Two-photon Rabi model with a Stark term and a Kerr term: bounds on ⟨σz⟩

A doublet (σz = ±1, σ₊ = σ₋† = |↑⟩⟨↓|) couples to an untruncated oscillator a. In units of a's quantum,
H = a†a + 0.5σz + 0.25σz a†a + 0.02a†²a² + 0.3(a² + a†²)(σ₊ + σ₋).
Enclose ⟨σz⟩ in the lowest of the states that H connects to |1,↑⟩ (one quantum).

Bounds are rounded outwards (lower ones down, upper ones up), and pivots are rounded down. Widths come from the printed numbers.

a²σ₋ annihilates |1,↑⟩, and a†²σ₋ and a†²σ₊ alternately generate |1,↑⟩, |3,↓⟩, |5,↑⟩, |7,↓⟩, |9,↑⟩, …. In this chain d(n) = ⟨n|H|n⟩ and β(n) = ⟨n−1|H|n⟩², counting sites from 0.
|4j+1,↑⟩: d(2j) = (4j+1) + 0.5 + 0.25(4j+1) + 0.02(4j+1)(4j) = 0.32j² + 5.08j + 1.75, β(2j) = 0.09(4j+1)(4j).
|4j+3,↓⟩: d(2j+1) = (4j+3) − 0.5 − 0.25(4j+3) + 0.02(4j+3)(4j+2) = 0.32j² + 3.4j + 1.87, β(2j+1) = 0.09(4j+3)(4j+2).
Thus d = 1.75, 1.87, 7.15, 5.59, 13.19, 9.95, 19.87, 14.95, … and β = 0, 0.54, 1.8, 3.78, 6.48, 9.9, 14.04, 18.9, ….

The lowest state is a trial state for H + εσz, whose lowest level therefore obeys E(ε) ≤ E(0) + ε⟨σz⟩. So E(0) is needed from above, and E(±ε) from below. The state ψ = (86, −100, 25, −12, 3, −1) has Σψ² = 18175 and Σdψ² = 12943 + 18700 + 4468.75 + 804.96 + 118.71 + 9.95 = 37045.37, and the links subtract 2(8600√0.54 + 2500√1.8 + 300√3.78 + 36√6.48 + 3√9.9) ≥ 20716.2, so ⟨H⟩ ≤ (37045.37 − 20716.2)/18175 ≤ 0.8985. Its own value of σz, (7396 − 10000 + 625 − 144 + 9 − 1)/18175 ≈ −0.116, is no bound.

For ε = 0.05, d(2j) = 0.32j² + 5.08j + 1.8 and d(2j+1) = 0.32j² + 3.4j + 1.82. For any weight q > 0, a link can lower the energy by at most qψ(n)² + (β/q)ψ(n−1)², by a completed square. So H ≥ diag R, with R(n) = d(n) − q(n) − β(n+1)/q(n+1) and q(0) = 0. The weights q(2j) = 4j+1 and q(2j+1) = 0.5(4j+3) give, for n ≥ 1,
R(2j) = 0.32j² + 5.08j + 1.8 − (4j+1) − 0.18(4j+2) = 0.32j² + 0.36j + 0.44,
R(2j+1) = 0.32j² + 3.4j + 1.82 − 0.5(4j+3) − 0.09(4j+4) = 0.32j² + 1.04j − 0.04.
Beyond site 5, R(n) ≥ R(6) = 4.4 ≥ x = 0.8911, so there the pivots of H − x, eliminated inwards by p(n) = d(n) − x − β(n+1)/p(n+1), are at least q(n). From q(6) = 13, rounding down:
p(5): 9.0089 − 14.04/13 → 7.9289
p(4): 12.3489 − 9.9/7.9289 → 11.1003
p(3): 4.6489 − 6.48/11.1003 → 4.0651
p(2): 6.3089 − 3.78/4.0651 → 5.379
p(1): 0.9289 − 1.8/5.379 → 0.5942
p(0): 0.9089 − 0.54/0.5942 → 0.0001
All are positive, so E(0.05) ≥ 0.8911.

For ε = −0.05, d(2j) = 0.32j² + 5.08j + 1.7 and d(2j+1) = 0.32j² + 3.4j + 1.92. The same q gives R(2j) = 0.32j² + 0.36j + 0.34 and R(2j+1) = 0.32j² + 1.04j + 0.06. Beyond site 5, R(n) ≥ R(6) = 4.3 ≥ x = 0.9023, and from q(6) = 13:
p(5): 9.0977 − 14.04/13 → 8.0177
p(4): 12.2377 − 9.9/8.0177 → 11.0029
p(3): 4.7377 − 6.48/11.0029 → 4.1487
p(2): 6.1977 − 3.78/4.1487 → 5.2865
p(1): 1.0177 − 1.8/5.2865 → 0.6772
p(0): 0.7977 − 0.54/0.6772 → 0.0002
So E(−0.05) ≥ 0.9023.

Hence ⟨σz⟩ ≥ (0.8911 − 0.8985)/0.05 = −0.148 and ⟨σz⟩ ≤ (0.8985 − 0.9023)/0.05 = −0.076. With more digits in the energies:
last site kept | ε | lower | upper | width/range of σz
2 | ±0.1 | −0.50 | 0.29 | 0.40
2 | ±0.01 | −3.44 | 3.22 | 3.3
2 | ±0.001 | −33.3 | 33.1 | 33
5 | ±0.1 | −0.18 | −0.05 | 0.065
5 | ±0.01 | −0.125 | −0.100 | 0.013
5 | ±0.001 | −0.18 | −0.05 | 0.065
10 | ±0.1 | −0.18 | −0.05 | 0.065
10 | ±0.01 | −0.119 | −0.106 | 0.0065
10 | ±0.001 | −0.1135 | −0.1122 | 6.5e-4

The curvature −E″(0) ≈ 1.2 adds about 1.2|ε| to the width at small ε, while errors in the energies are divided by |ε|. From the row with last site 10 and ε = ±0.001, −0.1135 ≤ ⟨σz⟩ ≤ −0.1122.